A Coulomb centre in an anisotropic trap

(a) A particle in three dimensions has H = p₁² + p₂² + (4/9)p₃² − 2/r + x² + y²/4, with ħ = 1 and momenta p₁, p₂, p₃ along x, y, z. Enclose its lowest energy E₀.
(b) As in (a), with H = p₁² + p₂² + (4/9)p₃² − 2/r + x² + y²/4 + z².
(c) As in (a), with H = p₁² + p₂² + (4/9)p₃² − 2/r + x² + y²/4 + 4z².

Bounds are rounded outwards (lower ones down, upper ones up). Gaps and percentages come from the rounded numbers as printed.

(a) Split the coefficient of pᵢ² as sᵢ² + tᵢ². Expanding Σ‖(sᵢ∂ᵢ + κxᵢ/r)ψ‖² ≥ 0 gives Σsᵢ²pᵢ² ≥ (κ/r)Σsᵢ(1 − xᵢ²/r²) − κ², and the last sum is at least that of the two smallest sᵢ, so κ can be set to cancel the Coulomb term. The rest of each kinetic term goes to the trap, as t²p² + w²x² ≥ tw.

All of the kinetic energy: s = (1, 1, 2/3) needs κ = 2/(2/3 + 1) = 6/5, so E₀ ≥ −36/25 = −1.44.

One share for all axes: s = (12/13, 12/13, 8/13) leaves t = (5/13, 5/13, 10/39), and needs κ = 2/(8/13 + 12/13) = 13/10, so E₀ ≥ −169/100 + 5/13 + 5/26 = −1447/1300 > −1.114.

A share for each axis: s = (4/5, 4/5, 2/3) leaves t = (3/5, 3/5, 0), and needs κ = 2/(2/3 + 4/5) = 15/11, so E₀ ≥ −225/121 + 3/5 + 3/10 = −1161/1210 > −0.960.

A radial state sees the averages over the axes, (22/27)(−∇² + V) with V = 45r²/88 − 27/(11r); call the bracket's lowest level ε. Take ψ = (1 + 3r/2)φ with φ = e^(−9r/4), so that ψ′/φ = −27r/8 − 3/4. Averaging over the normalized φ², ⟨rⁿ⁺¹⟩/⟨rⁿ⟩ = 2(n + 3)/9, so ⟨1/r⟩ = 9/4, ⟨r⟩ = 2/3, ⟨r²⟩ = 16/27, ⟨r³⟩ = 160/243 and ⟨r⁴⟩ = 640/729. Then
  norm = ⟨9r²/4 + 3r + 1⟩ = 4/3 + 2 + 1 = 13/3
  kinetic = ⟨729r²/64 + 81r/16 + 9/16⟩ = 27/4 + 27/8 + 9/16 = 171/16
  potential = ⟨405r⁴/352 + 135r³/88 + 45r²/88 − 243r/44 − 81/11 − 27/(11r)⟩ = 100/99 + 100/99 + 10/33 − 81/22 − 81/11 − 243/44 = −5641/396
and ε ≤ (171/16 − 5641/396)/(13/3) = −5635/6864 < −0.820. Hence, from the unrounded value, E₀ ≤ (22/27)ε ≤ −5635/8424 < −0.668.

So −0.960 ≤ E₀ ≤ −0.668, a gap of 15% of the kinetic energy (2.01). Numerically (uncertified) E₀ ≈ −0.7272. On the same scale the lower bounds −1.440, −1.114 and −0.960 miss it by 35%, 19% and 12%, and the upper by 2.9%.

(b) All of the kinetic energy: s = (1, 1, 2/3) needs κ = 2/(2/3 + 1) = 6/5, so E₀ ≥ −36/25 = −1.44.

One share for all axes: s = (12/13, 12/13, 8/13) leaves t = (5/13, 5/13, 10/39), and needs κ = 2/(8/13 + 12/13) = 13/10, so E₀ ≥ −169/100 + 5/13 + 5/26 + 10/39 = −257/300 > −0.86.

A share for each axis: s = (4/5, 4/5, 8/13) leaves t = (3/5, 3/5, 10/39), and needs κ = 2/(8/13 + 4/5) = 65/46, so E₀ ≥ −4225/2116 + 3/5 + 3/10 + 10/39 > −0.85.

A radial state sees the averages over the axes, (22/27)(−∇² + V) with V = 81r²/88 − 27/(11r); call the bracket's lowest level ε. Take ψ = (1 + 5r/2)φ with φ = e^(−5r/2), so that ψ′/φ = −25r/4. Averaging over the normalized φ², ⟨rⁿ⁺¹⟩/⟨rⁿ⟩ = (n + 3)/5, so ⟨1/r⟩ = 5/2, ⟨r⟩ = 3/5, ⟨r²⟩ = 12/25, ⟨r³⟩ = 12/25 and ⟨r⁴⟩ = 72/125. Then
  norm = ⟨25r²/4 + 5r + 1⟩ = 3 + 3 + 1 = 7
  kinetic = ⟨625r²/16⟩ = 75/4
  potential = ⟨2025r⁴/352 + 405r³/88 + 81r²/88 − 675r/44 − 135/11 − 27/(11r)⟩ = 729/220 + 243/110 + 243/550 − 405/44 − 135/11 − 135/22 = −11907/550
and ε ≤ (75/4 − 11907/550)/7 = −3189/7700 < −0.41. Hence, from the unrounded value, E₀ ≤ (22/27)ε ≤ −1063/3150 < −0.33.

So −0.85 ≤ E₀ ≤ −0.33, a gap of 23% of the kinetic energy (2.28). Numerically (uncertified) E₀ ≈ −0.508. On the same scale the lower bounds −1.44, −0.86 and −0.85 miss it by 41%, 15% and 15%, and the upper by 7.8%.

(c) All of the kinetic energy: s = (1, 1, 2/3) needs κ = 2/(2/3 + 1) = 6/5, so E₀ ≥ −36/25 = −1.44.

One share for all axes: s = (4/5, 4/5, 8/15) leaves t = (3/5, 3/5, 2/5), and needs κ = 2/(8/15 + 4/5) = 3/2, so E₀ ≥ −9/4 + 3/5 + 3/10 + 4/5 = −11/20 = −0.55.

A share for each axis: s = (12/13, 12/13, 8/15) leaves t = (5/13, 5/13, 2/5), and needs κ = 2/(8/15 + 12/13) = 195/142, so E₀ ≥ −38025/20164 + 5/13 + 5/26 + 4/5 > −0.51.

A radial state sees the averages over the axes, (22/27)(−∇² + V) with V = 189r²/88 − 27/(11r); call the bracket's lowest level ε. Take ψ = (1 + 3r)φ with φ = e^(−3r), so that ψ′/φ = −9r. Averaging over the normalized φ², ⟨rⁿ⁺¹⟩/⟨rⁿ⟩ = (n + 3)/6, so ⟨1/r⟩ = 3, ⟨r⟩ = 1/2, ⟨r²⟩ = 1/3, ⟨r³⟩ = 5/18 and ⟨r⁴⟩ = 5/18. Then
  norm = ⟨9r² + 6r + 1⟩ = 3 + 3 + 1 = 7
  kinetic = ⟨81r²⟩ = 27
  potential = ⟨1701r⁴/88 + 567r³/44 + 189r²/88 − 243r/11 − 162/11 − 27/(11r)⟩ = 945/176 + 315/88 + 63/88 − 243/22 − 162/11 − 81/11 = −4131/176
and ε ≤ (27 − 4131/176)/7 = 621/1232 < 0.51. Hence, from the unrounded value, E₀ ≤ (22/27)ε ≤ 23/56 < 0.42.

So −0.51 ≤ E₀ ≤ 0.42, a gap of 35% of the kinetic energy (2.68). Numerically (uncertified) E₀ ≈ −0.072. On the same scale the lower bounds −1.44, −0.55 and −0.51 miss it by 51%, 18% and 16%, and the upper by 18%.